Free energy of the Blume–Capel model on the Shastry–Sutherland lattice with two types of bond

The infinite Shastry–Sutherland lattice has sites A, B, C and D in each cell (x,y). With a bare letter meaning cell 0, the bonds of type 1 are the translates of A–B, A–B(−1,0), A–C, A–C(0,−1), A–D(−1,−1), B–D, B–D(0,−1), C–D and C–D(−1,0); those of type 2 are the translates of B–C. Each site has a spin σ = +1, 0 or −1. The Boltzmann weight has a factor (11/10)^(σᵢσⱼ) for each bond of type 1 and (1/4)^(σᵢσⱼ) for each bond of type 2. Z sums these weights on a box of N sites with free boundaries. Bound p = lim (ln Z)/N, which is −βf per site.

Bounds are rounded outwards (lower ones down, upper ones up). Gaps and percentages come from the printed numbers.

The best product state found is uniform. Its mean log weight is zero, so its entropy gives p ≥ 1.0986 (Gibbs–Bogoliubov).

Order the sites by y, then x, then letter, and write the weight as a product of one factor W per site, which depends on that site and on a few earlier ones, its shield. Summing over the last site turns its W into a number R(shield), and so on backwards, so each site multiplies Z by between min R and max R. Moving a positive factor from some sites in one W to their translates in another leaves p unchanged, and can make R more even. Each site is numbered 0, and its shield 1, 2, … is the first k of its list, but always includes those before the semicolon, with which it interacts.
A: B(−1,0), C(0,−1), D(−1,−1); D(−1,0), D(0,−1), C(1,−1), D(1,−1)
B: A, D(0,−1); D(−1,0), C(1,−1), D(1,−1), C(2,−1), D(−2,0)
C: B, A, D(−1,0); D(1,−1), D(−2,0), C(1,−1), D(0,−1)
D: C, B; D(1,−1), D(−1,0), C(1,−1), D(0,−1), C(2,−1)
Shield states are listed up to reversing all spins.

With nothing moved, only the sites that interact with site 0 matter.
A: W = (11/10)^(σ₀σ₁ + σ₀σ₂ + σ₀σ₃), so R(+++) = 1.331 + 1 + 0.751 = 3.082, R(++0) = R(+0+) = R(0++) = 1.210 + 1 + 0.826 = 3.036, R(+0−) = R(+−0) = R(0+−) = R(000) = 3 = 3.000, and otherwise R = 3.009.
B: W = (11/10)^(σ₀σ₁ + σ₀σ₂), so R(++) = 1.210 + 1 + 0.826 = 3.036, R(+0) = R(0+) = 1.100 + 1 + 0.909 = 3.009, R(+−) = R(00) = 3 = 3.000.
C: W = (11/10)^(σ₀σ₂ + σ₀σ₃) · (1/4)^(σ₀σ₁), so R(+++) = 4.608, R(++0) = R(+0+) = 4.911, R(++−) = R(+00) = R(+−+) = 5.250, R(+0−) = R(+−0) = 5.627, R(+−−) = 0.207 + 1 + 4.840 = 6.047, R(0++) = 3.036, R(0+0) = R(00+) = 3.009, R(0+−) = R(000) = 3 = 3.000.
D: W = (11/10)^(σ₀σ₁ + σ₀σ₂), so R(++) = 1.210 + 1 + 0.826 = 3.036, R(+0) = R(0+) = 1.100 + 1 + 0.909 = 3.009, R(+−) = R(00) = 3 = 3.000.
Hence, rounding outwards, 3.000 × 3.000 × 3.000 × 3.000 ≤ e^(4p) ≤ 3.083 × 3.037 × 6.047 × 3.037, and 1.098 ≤ p ≤ 1.287.

At k = 2, move factors from 1 of C to 0 of B; 1,2 of C to 0,1 of B and 1,2 of D to 0,1 of C.
A: W = (11/10)^(σ₀σ₁ + σ₀σ₂ + σ₀σ₃), so R(+++) = 1.331 + 1 + 0.751 = 3.082, R(++0) = R(+0+) = R(0++) = 1.210 + 1 + 0.826 = 3.036, R(+0−) = R(+−0) = R(0+−) = R(000) = 3 = 3.000, and otherwise R = 3.009.
B: W = (11/10)^(σ₀σ₁ + σ₀σ₂) · (5/3)^(σ₀²) · (13/14)^(σ₀σ₁), so R(++) = 1.873 + 1 + 1.483 = 4.356, R(+0) = 1.702 + 1 + 1.632 = 4.334, R(+−) = 1.54762 + 1 + 1.79487 ≈ 4.342, R(0+) = 1.833 + 1 + 1.515 = 4.348, R(00) = 2×1.6667 + 1 ≈ 4.333.
C: W = (11/10)^(σ₀σ₂ + σ₀σ₃) · (1/4)^(σ₀σ₁) · (3/5)^(σ₁²) · (14/13)^(σ₁σ₂) · (109/108)^(σ₀σ₁), so R(+++) = 2.960, R(++0) = 3.154, R(++−) = 0.163 + 0.646 + 2.561 = 3.370, R(+0+) = 2.928, R(+00) = 3.129, R(+0−) = 3.353, R(+−+) = 0.141 + 0.557 + 2.208 = 2.906, R(+−0) = 3.114, R(+−−) = 3.345, R(0++) = 3.036, R(0+0) = R(00+) = 3.009, R(0+−) = R(000) = 3.000.
D: W = (11/10)^(σ₀σ₁ + σ₀σ₂) · (108/109)^(σ₁σ₂), so R(++) = 1.199 + 0.991 + 0.819 = 3.009, R(+0) = R(0+) = 1.100 + 1 + 0.909 = 3.009, R(+−) = 3×1.0093 ≈ 3.028, R(00) = 3 = 3.000.
Hence, rounding outwards, 3.000 × 4.333 × 2.905 × 3.000 ≤ e^(4p) ≤ 3.083 × 4.356 × 3.371 × 3.028, and 1.182 ≤ p ≤ 1.231.

At k = 4, move factors from 1 of C to 0 of B; 2,3 of B to 3,0 of D; 1,2 of C to 0,1 of B; 1,3 of C to 0,3 of B and 1,2 of D to 0,1 of C.
A: W = (11/10)^(σ₀σ₁ + σ₀σ₂ + σ₀σ₃). The 41 sums run from R(+0−+) = 3 = 3.000 to R(++++) = 1.331 + 1 + 0.751 = 3.082.
B: W = (11/10)^(σ₀σ₁ + σ₀σ₂) · (26/15)^(σ₀²) · (138/137)^(σ₂σ₃) · (27/29)^(σ₀σ₁) · (14/15)^(σ₀σ₃). The 41 sums run from R(000+) = 2×1.7333 + 1 ≈ 4.467 to R(++++) = 1.836 + 1.007 + 1.661 = 4.504.
C: W = (11/10)^(σ₀σ₂ + σ₀σ₃) · (1/4)^(σ₀σ₁) · (15/26)^(σ₁²) · (29/27)^(σ₁σ₂) · (15/14)^(σ₁σ₃) · (149/148)^(σ₀σ₁). The 41 sums run from R(0+−+) = 3 = 3.000 to R(++++) = 0.202 + 0.664 + 2.180 = 3.046.
D: W = (11/10)^(σ₀σ₁ + σ₀σ₂) · (137/138)^(σ₀σ₃) · (148/149)^(σ₁σ₂). The 41 sums run from R(000+) = 3 = 3.000 to R(+−++) = 0.999 + 1.007 + 1.014 = 3.020.
Hence, rounding outwards, 3.000 × 4.466 × 3.000 × 3.000 ≤ e^(4p) ≤ 3.083 × 4.504 × 3.047 × 3.021, and 1.198 ≤ p ≤ 1.213.

Next, arbitrary moved factors are optimized for each side separately, the lower one by a local search. The upper bound is then the Markov entropy decomposition, which replaces the entropy per site by that of a site given its shield. Gaps are relative to Δ = p − 1.0986, the gain over uniformly random states, which is 0.105 at the midpoint of the best bounds.
k | shield states | p ≥ | p ≤ | gap/Δ | time
2 | 38 | 1.190 | 1.217 | 26% | 0.1 s
3 | 56 | 1.2020 | 1.2054 | 3.2% | 0.1 s
4 | 164 | 1.20321 | 1.20413 | 0.88% | 0.1 s
5 | 488 | 1.20358 | 1.20376 | 0.17% | 0.2 s
6 | 1,460 | 1.20361 | 1.20374 | 0.12% | 1 s
7 | 4,376 | 1.203669 | 1.203681 | 0.011% | 17 s

The Bethe approximation, 1.2052, lies 1.4% of Δ above the best upper bound. At k = 5, the upper bound is 1.287 with nothing moved, 1.2338 with one-site factors, 1.20390 with pairs and 1.20376 with triples, as with all factors.

The local distribution that attains the k = 7 upper bound has, uncertified, ⟨σᵢσⱼ⟩ = 0.035 on type 1, ⟨σᵢσⱼ⟩ = −0.555 on type 2 and ⟨σᵢ²⟩ = 0.724, against 0, 0 and 0.667 in the product state. With an added weight w^(σᵢ²) for each site, w = 100/101 gives p ≤ 1.196485 and w = 101/100 gives p ≤ 1.210897. As p is convex in ln w, with slope ⟨σᵢ²⟩, chords to p ≥ 1.203669 prove 0.7219 ≤ ⟨σᵢ²⟩ ≤ 0.7265, averaged over sites.